A one-dimensional cluster ABCD with contact forces

The real line holds one particle A of mass 1, one particle B of mass 1, one particle C of mass 1 and one particle D of mass 4. H = Σpᵢ²/2mᵢ + Σgᵢⱼδ(xᵢ − xⱼ) over six pairs (ħ = 1), where g(AB) = −3, g(AC) = −1, g(AD) = −1, g(BC) = −2, g(BD) = −1 and g(CD) = −1. Is ABCD stable, and where is the bottom E of its spectrum?

Decimal bounds, including those on the margin of stability, are rounded outwards (lower ones down, upper ones up). Percentages come from the printed bounds.

A pair of reduced mass μ has the cusp exp(−κ|x|), with κ = −μg: κ(AB) = 3 × 1/2 = 3/2, κ(AC) = 1 × 1/2 = 1/2, κ(AD) = 1 × 4/5 = 4/5, κ(BC) = 2 × 1/2 = 1, κ(BD) = 1 × 4/5 = 4/5 and κ(CD) = 1 × 4/5 = 4/5. So AB is bound at −½ × 3/2 × 3 = −9/4, AC is bound at −½ × 1/2 × 1 = −1/4, AD is bound at −½ × 4/5 × 1 = −2/5, BC is bound at −½ × 1 × 2 = −1, BD is bound at −½ × 4/5 × 1 = −2/5 and CD is bound at −½ × 4/5 × 1 = −2/5.

Hall–Post: the internal kinetic energy is the sum of the pairs' relative ones with weights (mᵢ + mⱼ)/7, and each weight divides that pair's energy. That gives E ≥ −(9/4)/(2/7) − (1/4)/(2/7) − (2/5)/(5/7) − 1/(2/7) − (2/5)/(5/7) − (2/5)/(5/7) = −1393/100 = −13.9300.

Barta: E is at least the least Hψ/ψ of any positive ψ. The product ψ of the six cusps cancels every δ, and decays in each gap at the rate a = Σκ of the pairs spanning it. With vᵢ = −∂ᵢ ln ψ/mᵢ, the twelve orderings up to reflection have
ordering | a | v | Hψ/ψ = −Σ½mv² | probability
ABCD | 14/5, 31/10, 12/5 | −14/5, −3/10, 7/10, 3/5 | −493/100 | 0.1002
ABDC | 14/5, 31/10, 23/10 | −14/5, −3/10, 1/5, 23/10 | −669/100 | 0.1046
ACBD | 14/5, 41/10, 12/5 | −14/5, −13/10, 17/10, 3/5 | −693/100 | 0.0758
ACDB | 14/5, 41/10, 33/10 | −14/5, −13/10, 1/5, 33/10 | −1029/100 | 0.0551
ADBC | 14/5, 18/5, 23/10 | −14/5, −1/5, 13/10, 23/10 | −749/100 | 0.0901
ADCB | 14/5, 18/5, 33/10 | −14/5, −1/5, 3/10, 33/10 | −949/100 | 0.0628
BACD | 33/10, 31/10, 12/5 | −33/10, 1/5, 7/10, 3/5 | −643/100 | 0.0850
BADC | 33/10, 31/10, 23/10 | −33/10, 1/5, 1/5, 23/10 | −819/100 | 0.0887
BCAD | 33/10, 18/5, 12/5 | −33/10, −3/10, 6/5, 3/5 | −693/100 | 0.0732
BDAC | 33/10, 41/10, 23/10 | −33/10, −1/5, 9/5, 23/10 | −979/100 | 0.0671
CABD | 23/10, 41/10, 12/5 | −23/10, −9/5, 17/10, 3/5 | −643/100 | 0.0923
CBAD | 23/10, 18/5, 12/5 | −23/10, −13/10, 6/5, 3/5 | −493/100 | 0.1051
The least value, in ACDB, proves E ≥ −1029/100 = −10.2900. The probabilities go as 1/Πa, and averaging with their unrounded values gives E ≤ −7.1056.

The v need not be a gradient. Squaring ∂ᵢ + mᵢvᵢ proves E ≥ −max Σ½mv² whenever the separation speeds of two neighbours, before and after their exchange, add up to at least −2g: 6 for AB, 2 for AC, 2 for AD, 4 for BC, 2 for BD and 2 for CD. The optimum rounds to this, with v reversed and negated in mirror images.
ordering | v | Σ½mv²
ABCD | −3.31, −0.64, 0.7, 0.82 | 7.27265
ABDC | −3.07, −0.29, 0.29, 2.17 | 7.27715
ACBD | −2.91, −1.47, 1.19, 0.79 | 7.27075
ACDB | −2.47, −1.13, 0.24, 2.64 | 7.2889
ADBC | −2.56, −0.28, 1.14, 2.54 | 7.3092
ADCB | −2.31, −0.26, 0.37, 2.97 | 7.28215
BACD | −3.46, −0.13, 0.52, 0.77 | 7.31525
BADC | −3.19, 0.03, 0.28, 2.03 | 7.30575
BCAD | −3.35, −0.53, 0.82, 0.77 | 7.2737
BDAC | −2.71, −0.24, 1.51, 2.17 | 7.28175
CABD | −2.54, −1.98, 1.28, 0.81 | 7.3174
CBAD | −2.81, −1.63, 1.11, 0.83 | 7.27035
In ABDC, for instance, AB has 2.78 + 3.22 = 6 with BADC, BD has 0.58 + 1.42 = 2 with ADBC and DC has 1.88 + 0.12 = 2 with ABCD. Hence E ≥ −7.3174.

For an upper bound, let the rate in a gap depend freely on the two groups that it separates: a = 2.8 for A–BCD, 3.2 for B–ACD, 2.4 for C–ABD, 2.9 for D–ABC, 3.3 for AB–CD, 4.1 for AC–BD and 3.8 for AD–BC.
ordering | probability, rounded to sum to 1 | v | Σ½mv² | contacts Σga
ABCD | 0.0903 | −2.8, −0.5, 0.4, 0.725 | 5.176 | −8.4 − 6.6 − 2.9 = −17.9
ABDC | 0.1091 | −2.8, −0.5, 0.225, 2.4 | 7.026 | −8.4 − 3.3 − 2.4 = −14.1
ACBD | 0.0727 | −2.8, −1.3, 1.2, 0.725 | 6.536 | −2.8 − 8.2 − 2.9 = −13.9
ACDB | 0.0659 | −2.8, −1.3, 0.225, 3.2 | 9.986 | −2.8 − 4.1 − 3.2 = −10.1
ADBC | 0.0947 | −2.8, −0.25, 1.4, 2.4 | 7.905 | −2.8 − 3.8 − 4.8 = −11.4
ADCB | 0.0711 | −2.8, −0.25, 0.6, 3.2 | 9.345 | −2.8 − 3.8 − 6.4 = −13
BACD | 0.0790 | −3.2, −0.1, 0.4, 0.725 | 6.256 | −9.6 − 3.3 − 2.9 = −15.8
BADC | 0.0955 | −3.2, −0.1, 0.225, 2.4 | 8.106 | −9.6 − 3.3 − 2.4 = −15.3
BCAD | 0.0686 | −3.2, −0.6, 0.9, 0.725 | 6.756 | −6.4 − 3.8 − 2.9 = −13.1
BDAC | 0.0768 | −3.2, −0.225, 1.7, 2.4 | 9.546 | −3.2 − 4.1 − 2.4 = −9.7
CABD | 0.0848 | −2.4, −1.7, 1.2, 0.725 | 6.096 | −2.4 − 12.3 − 2.9 = −17.6
CBAD | 0.0915 | −2.4, −1.4, 0.9, 0.725 | 5.316 | −4.8 − 11.4 − 2.9 = −19.1
The unrounded entries give E ≤ −7.1788, and sums of 3, 8 and 24 such functions give −7.1901, −7.2131 and −7.2294 (0.69 s).

Against E ≤ −7.2294, relative gaps are 93% for Hall–Post, 42% for Barta and 0.83% for the unrounded v, whose bound is −7.2894 (10 ms). Uncertified, the optimum's multipliers (and the trial state) give probability 0.110 (0.108) to ABDC, 0.106 (0.100) to BADC and 0.101 (0.098) to ADBC, the trial state's three likeliest orderings, while ⟨δ⟩ is 1.85 (1.83) for AB, 1.28 (1.29) for AC, 1.58 (1.58) for AD, 1.52 (1.50) for BC, 1.65 (1.62) for BD and 1.48 (1.49) for CD.

The same bound on the fragments gives thresholds of at least −4.3004 for D + ABC, at least −3.8347 for C + ABD, −53/20 for AB + CD, at least −2.4020 for A + BCD, at least −1.4035 for B + ACD, −7/5 for AD + BC and −13/20 for AC + BD. So ABCD is stable, by at least 2.9290, or about 41% of |E|.